Relaxation rate of a birth–death process with inflow

A count n = 0, 1, 2, … rises by one at rate b(n) = 12 (inflow) and falls by one at rate d(n) = 0.25n(n − 1) + 3 min(n, 2) (pairwise competition + service). Bound the generator's gap Δ, with no cut-off on n.

Bounds are rounded outwards (lower ones down, upper ones up), and the constant B in Hardy's inequality is rounded up. Percentages come from the printed bounds.

For any observable f, the differences f(n+1) − f(n) decay under a tridiagonal matrix whose row n is −d(n), a(n) = b(n) + d(n+1), −b(n+1). Constants drop out, so its lowest level is Δ. A positive trial vector with successive ratios v(n) gives Chen's Barta-type bound Δ ≥ inf κ(n), κ = a(n) − d(n)/v(n−1) − b(n+1)v(n).
With v = 1, κ = 0.5n for n ≥ 2, and runs 3, 3.5, 1, 1.5, 2, 2.5, …. Its least value is at n = 2, so Δ ≥ 1.

From π(n+1)/π(n) = b(n)/d(n+1), the equilibrium π runs 0.0105, 0.0418, 0.0772, 0.1235, 0.1647, 0.1797, 0.1597, 0.1162, 0.0697, 0.0349, 0.0147, 0.0053, …, with median 5. Hardy's inequality gives Δ ≥ 1/(4B), where B is the largest product of a tail's probability and the resistance Σ1/(πb) between it and the median. From the unrounded π, the largest on each side are 0.253 × 1.18 for n ≤ 3 and 0.243 × 0.985 for n ≥ 7. So Δ ≥ 1/(4 × 0.299) ≥ 0.836.

To force κ ≥ x, take p(n) = b(n+1)v(n) from the pivots p(n) = a(n) − x − b(n)d(n)/p(n−1):
n | b | d | a | p at x = 2.42, rounded down | at 2.43, up
0 | 12 | 0 | 15 | 12.58 | 12.57
1 | 12 | 3 | 18.5 | 13.218 | 13.207
2 | 12 | 6.5 | 19.5 | 11.178 | 11.165
3 | 12 | 7.5 | 21 | 10.528 | 10.51
4 | 12 | 9 | 23 | 10.321 | 10.295
5 | 12 | 11 | 25.5 | 10.29 | 10.249
6 | 12 | 13.5 | 28.5 | 10.336 | 10.264
7 | 12 | 16.5 | 32 | 10.423 | 10.28
8 | 12 | 20 | 36 | 10.553 | 10.224
9 | 12 | 24 | 40.5 | 10.789 | 9.901
10 | 12 | 28.5 | 45.5 | 11.381 | 8.5281
11 | 12 | 33.5 | 51 | 13.257 | 1.4318
12 | 12 | 39 | 57 | – | −272.29
As p(11) ≥ b(12), continue with v = 1. Then κ(12 + j) − 2.42 ≥ 0.5j + 3.58 ≥ 0, so Δ ≥ 2.42. The pivot −272.29 shows that a finite block has a level at or below 2.43, so Δ ≤ 2.43.

The same two tests, with x optimized:
pivots kept | tail v | Δ ≥ | Δ ≤ | width over the best upper bound | seconds
2 | 1 | 0.999 | 10.6 | 396% | 0.01
5 | 1 | 1.81 | 4.22 | 99% | 0.02
7 | 1 | 2.18 | 3.03 | 35% | 0.02
9 | 1 | 2.376 | 2.58 | 8.4% | 0.01
11 | 1 | 2.4183 | 2.446 | 1.1% | 0.01
14 | 1 | 2.42312 | 2.42358 | 0.019% | 0.02
16 | 1 | 2.42318 | 2.42320 | <0.001% | 0.01

So 2.42318 ≤ Δ ≤ 2.42320, a width of under 0.001% of the upper bound. Hardy reaches 34% of that bound, and v = 1 reaches 41%. The test function n has ⟨b⟩/Var n ≈ 12.0/4.77, about 1.04 times that bound (uncertified).